Freezing one spin at a time: a lower bound for a 16-site piece of the square lattice in the Hubbard model

The sites, with one orbital each, lie on a square grid:

 1   2   3       4   5
 6   7   8   9  10  11
    12  13  14
        15  16

The 21 nearest-neighbour bonds are 1–2–3, 4–5, 6–7–8–9–10–11, 12–13–14, 15–16, 1–6, 2–7, 3–8, 4–10, 5–11, 7–12, 8–13, 9–14, 13–15 and 14–16. The Hamiltonian is H = −t Σ hᵢⱼ + U Σ nᵢ↑nᵢ↓, where hᵢⱼ = Σσ (c†ᵢσ cⱼσ + h.c.) hops along a bond. Here t = 1 and U = 3, so energies are in units of t.

We bound E₀, the lowest energy of this finite lattice model with 14 electrons, from below using only 16×16 matrices.

Bounds are rounded outwards (lower ones down, upper ones up), unless marked “about”. Gaps and percentages come from the printed numbers.

The one-electron levels are ±2.968, ±2.231, ±2.033, ±1.204, ±1.027, ±0.760 and 0 (four times), so 14 free electrons leave an open shell, with two in the four orbitals at 0. Minimizing the one-body part and the interaction separately gives about −20.45. From above, the best determinant found, which breaks spin symmetry with |n↑ − n↓| up to 0.74, gives −12.426 and a matrix-product state of bond dimension 200 gives E₀ ≤ −13.898, a correlation energy of 1.472.

Every multiplet has a state with seven electrons of each spin. Write H = H↑ + H↓, where H↑ has the up spins' one-body terms and half of the interaction. The down electrons don't move in H↑ (a Falicov–Kimball model), so its minimum is found by freezing them on seven sites, raising those by 1.5, and filling the lowest seven levels. H↓ has the same minimum. There are 11,440 patterns, in 8,437 symmetry classes, and all were bounded in interval arithmetic in 0.6 s. These are the lowest eight and the highest two. A bond is cut if just one of its ends holds a frozen electron.

frozen on | equivalent patterns | bonds cut | moving electrons there | energy ≥
{2, 4, 6, 11, 12, 14, 15} | 1 | 16 | 1.24 | −7.6076
{4, 6, 10, 11, 12, 14, 15} | 1 | 12 | 1.25 | −7.5925
{4, 6, 8, 11, 12, 14, 15} | 1 | 17 | 1.26 | −7.5814
{2, 4, 6, 10, 11, 14, 15} | 1 | 13 | 1.29 | −7.5714
{1, 3, 4, 7, 11, 14, 15} | 1 | 17 | 1.25 | −7.5700
{2, 4, 6, 10, 11, 12, 15} | 1 | 12 | 1.25 | −7.5633
{2, 4, 10, 11, 12, 14, 15} | 1 | 13 | 1.28 | −7.5603
{2, 4, 6, 8, 11, 14, 15} | 1 | 18 | 1.30 | −7.5592
{2, 3, 7, 8, 9, 10, 14} | 1 | 8 | 1.96 | −6.5855
{2, 3, 8, 9, 10, 13, 14} | 1 | 8 | 2.02 | −6.5820

With {2, 4, 6, 11, 12, 14, 15} frozen, the filled levels are −2.646, −1.700, −1.427, −0.842, −0.593, −0.399 and 0, and the next is 0.374. Before rounding, the filled levels add up to the table's first energy, so E₀ ≥ 2×(−7.6076) = −15.2152. That closes 80% of the distance from −20.45 to the upper bound and leaves 89% of the correlation energy.

Nothing yet makes the frozen and the moving electrons share one density, as the two spins do at Sᶻ = 0 in any multiplet. Adding Σ wᵢ(nᵢ↑ − nᵢ↓) to H↑ and subtracting it from H↓ leaves H unchanged, and keeps the halves mirror images. A moving electron now pays wᵢ and a frozen one −wᵢ. The table gives mean densities per spin and site for the pattern above, each rounded on its own, and tuned values of w, with w₁ = 0.

equivalent sites | frozen | moving | trial state | w
1 | 0 | 0.77 | 0.40 | 0
2 | 1 | 0.21 | 0.43 | 0.02
3 | 0 | 0.68 | 0.45 | 0.05
4, 11 | 1 | 0.16 | 0.50 | −0.06
5 | 0 | 0.61 | 0.49 | −0.02
6 | 1 | 0.18 | 0.43 | 0
7 | 0 | 0.75 | 0.38 | 0.01
8 | 0 | 0.44 | 0.40 | 0.05
9 | 0 | 0.53 | 0.46 | 0.09
10 | 0 | 0.47 | 0.48 | 0.01
12 | 1 | 0.18 | 0.41 | 0.01
13 | 0 | 0.72 | 0.38 | 0.02
14 | 1 | 0.19 | 0.44 | 0.01
15 | 1 | 0.17 | 0.44 | −0.02
16 | 0 | 0.79 | 0.41 | 0

lowest patterns now | bonds cut | filled levels' sum ≥ | Σw over the pattern | energy ≥
{1, 3, 5, 8, 10, 12, 14} | 16 | −7.3118 | 0.11 | −7.4218
{2, 3, 5, 6, 10, 13, 16} | 16 | −7.3413 | 0.08 | −7.4213
{1, 3, 5, 7, 10, 12, 15} | 15 | −7.3807 | 0.04 | −7.4207
{2, 5, 6, 9, 10, 13, 16} | 17 | −7.3005 | 0.12 | −7.4205
{1, 3, 5, 7, 10, 12, 14} | 16 | −7.3500 | 0.07 | −7.4200
{1, 3, 5, 7, 8, 10, 14} | 16 | −7.3088 | 0.11 | −7.4188

So E₀ ≥ 2×(−7.4218) = −14.8436, and the gap shrinks by 28%, to 64% of the correlation energy. For other U and electron numbers N the same steps give:

U | N | a lowest pattern at w = 0 | bonds cut | E₀ ≥ | with tuned w | E₀ ≤ (determinant)
−4 | 14 | {1, 3, 5, 7, 9, 13, 16} | 19 | −39.686 | −39.472 | −36.397
0.5 | 14 | {4, 5, 10, 11, 12, 14, 15} | 8 | −19.337 | −19.230 | −18.994
2 | 14 | {2, 4, 6, 11, 12, 14, 15} | 16 | −16.594 | −16.288 | −14.806
4 | 14 | {2, 4, 6, 11, 12, 14, 15} | 16 | −14.093 | −13.706 | −10.664
8 | 14 | {1, 4, 6, 11, 12, 15, 16} | 10 | −11.652 | −11.047 | −7.158
16 | 14 | {3, 4, 5, 11, 12, 15, 16} | 8 | −10.060 | −9.366 | −5.660
3 | 8 | {1, 3, 6, 12} | 6 | −15.647 | −15.149 | −13.951
3 | 10 | {3, 4, 5, 6, 15} | 8 | −16.497 | −16.107 | −14.328
3 | 12 | {1, 4, 11, 12, 14, 15} | 13 | −16.282 | −15.763 | −13.651
3 | 16 | {2, 5, 6, 8, 10, 12, 14, 15} | 21 | −13.679 | −13.679 | −10.898
3 | 18 | {1, 3, 5, 7, 8, 9, 10, 13, 16} | 16 | −9.216 | −8.844 | −6.426
3 | 20 | {2, 3, 5, 6, 7, 8, 9, 10, 13, 16} | 13 | −4.282 | −3.763 | −1.651